Anticommutation bounds for Ising bonds with mixed axes in a field on a wheel of 10 with spokes to alternate sites

With Pauli matrices X, Y, Z on 11 sites, H is the sum of
XᵢXⱼ on i–j = 1–11, 3–11, 5–11, 7–11, 9–11
3ZᵢZⱼ on i–j = 1–2, 1–10, 2–3, 3–4, 4–5, 5–6, 6–7, 7–8, 8–9, 9–10
−Zᵢ on every site
Bound its lowest eigenvalue E₀.

Bounds, including those on the stars' eigenvalues, are rounded outwards (lower ones down, upper ones up). Percentages come from the printed bounds.

The 26 terms alone give E₀ ≥ −16×1 − 10×3 = −46. If strings P anticommute in pairs, (Σ cP)² = Σ c². Split H into such groups, and add up their minima:
  X₁X₁₁ + 3Z₁Z₂ ≥ −√10
  X₃X₁₁ + 3Z₂Z₃ ≥ −√10
  X₅X₁₁ + 3Z₄Z₅ ≥ −√10
  X₇X₁₁ + 3Z₆Z₇ ≥ −√10
  X₉X₁₁ + 3Z₈Z₉ ≥ −√10
  the 16 terms left, one by one, ≥ −26
So E₀ ≥ −5×√10 − 5×3 − 11×1 ≥ −41.812.

Halving some terms between two groups does better:
  0.5X₁X₁₁ + 3Z₁Z₂ ≥ −√9.25
  0.5X₁X₁₁ + 3Z₁Z₁₀ ≥ −√9.25
  0.5X₃X₁₁ + 3Z₂Z₃ ≥ −√9.25
  0.5X₃X₁₁ + 3Z₃Z₄ ≥ −√9.25
  0.5X₅X₁₁ + 3Z₄Z₅ ≥ −√9.25
  0.5X₅X₁₁ + 3Z₅Z₆ ≥ −√9.25
  0.5X₇X₁₁ + 3Z₆Z₇ ≥ −√9.25
  0.5X₇X₁₁ + 3Z₇Z₈ ≥ −√9.25
  0.5X₉X₁₁ + 3Z₈Z₉ ≥ −√9.25
  0.5X₉X₁₁ + 3Z₉Z₁₀ ≥ −√9.25
  the 11 terms left, one by one, ≥ −11
So E₀ ≥ −10×√9.25 − 11×1 ≥ −41.414.

Or split H into stars, each with the field on a site and half of each of its bonds. Their lowest eigenvalues are at least −4.032 for {1,3,5,7,9}, −4 for {2,4,6,8,10} and −2.693 for {11}, so E₀ ≥ −42.853.

From above, take a stabilizer state with Z₂ = Z₄ = Z₆ = Z₈ = Z₁₀ = Z₁₁ = +1 and Z₁Z₂ = Z₂Z₃ = Z₄Z₅ = Z₆Z₇ = Z₈Z₉ = −1. Then Z₁Z₁₀ = Z₁Z₂·Z₂·Z₁₀ = −1, Z₃Z₄ = Z₂Z₃·Z₂·Z₄ = −1, Z₅Z₆ = Z₄Z₅·Z₄·Z₆ = −1, Z₇Z₈ = Z₆Z₇·Z₆·Z₈ = −1, Z₉Z₁₀ = Z₈Z₉·Z₈·Z₁₀ = −1, Z₁ = Z₁Z₂·Z₂ = −1 (frustrated), Z₃ = Z₂Z₃·Z₂ = −1 (frustrated), Z₅ = Z₄Z₅·Z₄ = −1 (frustrated), Z₇ = Z₆Z₇·Z₆ = −1 (frustrated) and Z₉ = Z₈Z₉·Z₈ = −1 (frustrated). The other 5 terms average 0, as each anticommutes with one of these (X₁X₁₁ with Z₁₁, X₃X₁₁ with Z₁₁, X₅X₁₁ with Z₁₁, X₇X₁₁ with Z₁₁, X₉X₁₁ with Z₁₁). So E₀ ≤ −10×3 − 6×1 + 5×1 = −31.

A Lanczos vector on 2048 states certifies E₀ ≤ −31.41601. Relative to that upper bound, the groups are 32% off, the stars 36% and the stabilizer state 1.3%. A moment bound minimizes ⟨H⟩ requiring only ⟨O†O⟩ ≥ 0, for O in the span of 1 and:
  the 33 single Paulis (18 moments after symmetry): E₀ ≥ −35.514, 13% off
  the 26 terms, knowing only which anticommute (Lovász): E₀ ≥ −41.346, 32% off
  the terms, with their true products (38 moments): E₀ ≥ −31.477, 0.19% off
  + all strings on a site or bond (94 moments, 0.1 s): E₀ ≥ −31.4161, <0.001% off
  + products of touching terms (155 moments, 0.2 s): E₀ ≥ −31.4161, <0.001% off
  + products of any two terms (572 moments, 10 s): E₀ ≥ −31.4161, <0.001% off

Uncertified means of each type of term:
term | Lovász | last relaxation | a ground state
XX | −0.138 | −0.166 | −0.166
ZZ | −0.990 | −0.986 | −0.986
Z | 0.995 | 0.091 | 0.091